Random pinning in a harmonic simple cubic lattice: the zero-point energy

Atoms of mass 1 on the infinite simple cubic lattice have one displacement x each. A site has 6 neighbours. A bond costs ½K(x_i − x_j)², with K = 1, and each site has a tether ½x². Independently, with probability 1/2, each tether has its stiffness multiplied by 4.
Bound the quantum ground-state energy per atom, e, with ħ = 1.

Bounds and ranges, including those in percent, are rounded outwards (lower ends down, upper ends up). Gaps and other percentages come from the printed bounds.

Let ξ = 1 or 4 be the factor on a tether's stiffness, so that ξ_k = ⟨ξᵏ⟩ = 5/2, 17/2, 65/2, 257/2. With D the force-constant matrix in mass-weighted coordinates, e = ½ tr √D per atom. This is 1.300033 to 1.300034 if every ξ = 1, and 1.568652 to 1.568653 if every ξ = 4. It is jointly concave in the ξ's and, as a trace norm, jointly convex in their square roots. By Jensen's inequality, the uniform crystal with ξ = 5/2 gives e ≤ 1.4415, and that with ξ = 9/4 = ⟨√ξ⟩² gives e ≥ 1.4189. Raising one ξ lowers D^(−1/2), and with it the slope of e in any other, so e is also concave in the probability. Two pure domains thus give e ≥ 1/2 × 1.300033 + 1/2 × 1.568652 ≥ 1.4343.

At most μ₀ = 1 mode per atom can have ω > 0. The moments μ_k = tr Dᵏ per atom are sums over closed walks on the atoms. Staying has the weight (6 + ξ)/m, and stepping along a bond −K/m. Using one tether j times brings a factor ξ_j:
μ₁ = 6 + ξ₁ = 17/2
μ₂ = 42 + 12ξ₁ + ξ₂ = 161/2
μ₃ = 324 + 126ξ₁ + 18ξ₂ + ξ₃ = 1649/2
μ₄ = 2682 + 1296ξ₁ + 240ξ₂ + 12ξ₁² + 24ξ₃ + ξ₄ = 17891/2

Now 2e sums ω over the modes, and μ_k sums ω²ᵏ. By Hölder's inequality, e ≤ ½√(μ₀μ₁) ≤ 1.4578 and e ≥ ½√(μ₁³/μ₂) ≥ 1.3810. Polynomials that are nonnegative for ω ≥ 0 and have no odd power beyond ω, summed over the modes, do better:
(ω − 3)⁴(ω² + 12ω + 45) = ω⁶ − 45ω⁴ + 1215ω² − 3888ω + 3645 ≥ 0, so 7776e ≤ 3645μ₀ + 1215μ₁ − 45μ₂ + μ₃, or e ≤ 1.4371.
ω(ω − 3)⁴(ω³ + 12ω² + 52.2ω + 86.4) = ω⁸ − 37.8ω⁶ + 567ω⁴ − 5103ω² + 6998.4ω ≥ 0, so 13996.8e ≥ 5103μ₁ − 567μ₂ + 37.8μ₃ − μ₄, or e ≥ 1.4255.

Such polynomials with n double roots need the moments up to μ_2n, and the best roots are Gauss nodes. The moments are exact, from an expansion in the fluctuations of ξ with the listed number of terms.
n | μ_2n/μ_(2n−1) | terms | e ≥ | e ≤ | gap/upper bound | seconds from n − 1 to n
2 | 10.8 | 38 | 1.4287 | 1.4362 | 0.52% | 0.002
3 | 11.7 | 154 | 1.43390 | 1.43506 | 0.081% | 0.004
4 | 12.3 | 596 | 1.434733 | 1.434934 | 0.014% | 0.007
5 | 12.7 | 2260 | 1.434881 | 1.434919 | 0.0026% | 0.02
6 | 13.1 | 8445 | 1.434908 | 1.434917 | 0.00063% | 0.06
In all, 1.434908 ≤ e ≤ 1.434917.

The random mixture lies 0.039% to 0.041% above two pure domains. At other probabilities, with n = 9:
probability | μ₁ | μ₂ | e ≥ | e ≤ | excess over domains
0.1 | 7.3 | 60.1 | 1.327115 | 1.327116 | 0.016% to 0.017%
0.25 | 7.75 | 67.75 | 1.367634 | 1.367635 | 0.032% to 0.033%
0.75 | 9.25 | 93.25 | 1.501912 | 1.501913 | 0.027% to 0.028%
0.9 | 9.7 | 100.9 | 1.541986 | 1.541987 | 0.012% to 0.013%